Testing twelve moments of four fermion modes

The c are fermion operators, and n = c†c. Does any state have these means?
  (a) ⟨n₂⟩ = 0.44, ⟨n₃⟩ = 0.36, ⟨n₄⟩ = 0.74, ⟨n₁n₂⟩ = 0.32, ⟨n₁n₃⟩ = 0.12, ⟨n₁n₄⟩ = 0.52, ⟨n₂n₃⟩ = 0.22, ⟨n₂n₄⟩ = 0.2, ⟨c†₃c₄⟩ = 0.02, ⟨n₁c†₃c₄⟩ = −0.38, ⟨n₂c†₃c₄⟩ = 0.1, ⟨c†₁c†₂c₄c₃⟩ = 0.32
  (b) ⟨n₂⟩ = 0.84, ⟨n₃⟩ = 0.96, ⟨n₄⟩ = 0.34, ⟨n₁n₂⟩ = 0.34, ⟨n₁n₃⟩ = 0.36, ⟨n₁n₄⟩ = 0.16, ⟨n₂n₃⟩ = 0.26, ⟨n₂n₄⟩ = 0.24, ⟨c†₃c₄⟩ = 0.46, ⟨n₁c†₃c₄⟩ = 0.24, ⟨n₂c†₃c₄⟩ = −0.18, ⟨c†₁c†₂c₄c₃⟩ = 0.24
  (c) ⟨n₂⟩ = 0.8, ⟨n₃⟩ = 0.5, ⟨n₄⟩ = 0.6, ⟨n₁n₂⟩ = 0, ⟨n₁n₃⟩ = 0, ⟨n₁n₄⟩ = 0.1, ⟨n₂n₃⟩ = 0.4, ⟨n₂n₄⟩ = 0.4, ⟨c†₃c₄⟩ = 0.4, ⟨n₁c†₃c₄⟩ = 0, ⟨n₂c†₃c₄⟩ = 0.4, ⟨c†₁c†₂c₄c₃⟩ = 0
  (d) ⟨n₂⟩ = 0.9, ⟨n₃⟩ = 0.95, ⟨n₄⟩ = 0.8, ⟨n₁n₂⟩ = 0.3, ⟨n₁n₃⟩ = 0.05, ⟨n₁n₄⟩ = 0.4, ⟨n₂n₃⟩ = 0.25, ⟨n₂n₄⟩ = 0.35, ⟨c†₃c₄⟩ = 0.05, ⟨n₁c†₃c₄⟩ = −0.2, ⟨n₂c†₃c₄⟩ = −0.25, ⟨c†₁c†₂c₄c₃⟩ = −0.4

(a) For A = x₁·n₂c₃ + x₂·c†₃c₂c₁ + x₃·c†₄c₂c₁ with real x, every state has ⟨A†A + AA†⟩ = xᵀMx ≥ 0 (the T2 condition). Here Mᵢⱼ is the real part of ⟨Oᵢ†Oⱼ + OⱼOᵢ†⟩, for the operators O in A. The given means are real, so the adjoint of each operator has the same mean:
  M₁₁ = ⟨n₂⟩; M₁₂ = 0; M₁₃ = −⟨c†₁c†₂c₄c₃⟩
  M₂₂ = ⟨n₃⟩ + ⟨n₁n₂⟩ − ⟨n₁n₃⟩ − ⟨n₂n₃⟩; M₂₃ = ⟨c†₃c₄⟩ − ⟨n₁c†₃c₄⟩ − ⟨n₂c†₃c₄⟩
  M₃₃ = ⟨n₄⟩ + ⟨n₁n₂⟩ − ⟨n₁n₄⟩ − ⟨n₂n₄⟩
With the given numbers, M = [[0.44, 0, −0.32], [0, 0.34, 0.3], [−0.32, 0.3, 0.34]]. No principal 2 × 2 minor is negative. Completing squares,
  50xᵀMx = (2/11)(11x₁ − 8x₃)² + (1/17)(17x₂ + 15x₃)² − (1472/187)x₃².

The squared forms are independent, so a negative coefficient makes xᵀMx negative for some x, and no state has these means. For example, A = n₂c₃ − c†₃c₂c₁ + c†₄c₂c₁ demands ⟨n₂⟩ + ⟨n₃⟩ + ⟨n₄⟩ − 2⟨c†₃c₄⟩ + 2⟨n₁n₂⟩ − ⟨n₁n₃⟩ − ⟨n₁n₄⟩ − ⟨n₂n₃⟩ − ⟨n₂n₄⟩ + 2⟨n₁c†₃c₄⟩ + 2⟨n₂c†₃c₄⟩ − 2⟨c†₁c†₂c₄c₃⟩ ≥ 0, but 0.44 + 0.36 + 0.74 − 2·0.02 + 2·0.32 − 0.12 − 0.52 − 0.22 − 0.2 + 2·(−0.38) + 2·0.1 − 2·0.32 = −0.12.

(b) With the given numbers, M = [[0.84, 0, −0.24], [0, 0.68, 0.4], [−0.24, 0.4, 0.28]]. Completing squares,
  25xᵀMx = (3/7)(7x₁ − 2x₃)² + (1/17)(17x₂ + 10x₃)² − (71/119)x₃².

No state has these means: A = n₂c₃ − 2c†₃c₂c₁ + 3c†₄c₂c₁ demands ⟨n₂⟩ + 4⟨n₃⟩ + 9⟨n₄⟩ − 12⟨c†₃c₄⟩ + 13⟨n₁n₂⟩ − 4⟨n₁n₃⟩ − 9⟨n₁n₄⟩ − 4⟨n₂n₃⟩ − 9⟨n₂n₄⟩ + 12⟨n₁c†₃c₄⟩ + 12⟨n₂c†₃c₄⟩ − 6⟨c†₁c†₂c₄c₃⟩ ≥ 0, but 0.84 + 4·0.96 + 9·0.34 − 12·0.46 + 13·0.34 − 4·0.36 − 9·0.16 − 4·0.26 − 9·0.24 + 12·0.24 + 12·(−0.18) − 6·0.24 = −0.16.

(c) With the given numbers, M = [[0.8, 0, 0], [0, 0.1, 0], [0, 0, 0.1]]. Completing squares,
  10xᵀMx = 8x₁² + x₂² + x₃².

No square has a negative coefficient, which proves nothing by itself. But the means are those of |1001⟩ − 2|0110⟩ − 2|0101⟩ + |0011⟩ (created in the order of the modes), of squared norm 10.

(d) With the given numbers, M = [[0.9, 0, 0.4], [0, 0.95, 0.5], [0.4, 0.5, 0.35]]. Completing squares,
  20xᵀMx = (2/9)(9x₁ + 4x₃)² + (1/19)(19x₂ + 10x₃)² − (311/171)x₃².

No state has these means: A = n₂c₃ + c†₃c₂c₁ − 2c†₄c₂c₁ demands ⟨n₂⟩ + ⟨n₃⟩ + 4⟨n₄⟩ − 4⟨c†₃c₄⟩ + 5⟨n₁n₂⟩ − ⟨n₁n₃⟩ − 4⟨n₁n₄⟩ − ⟨n₂n₃⟩ − 4⟨n₂n₄⟩ + 4⟨n₁c†₃c₄⟩ + 4⟨n₂c†₃c₄⟩ + 4⟨c†₁c†₂c₄c₃⟩ ≥ 0, but 0.9 + 0.95 + 4·0.8 − 4·0.05 + 5·0.3 − 0.05 − 4·0.4 − 0.25 − 4·0.35 + 4·(−0.2) + 4·(−0.25) + 4·(−0.4) = −0.35.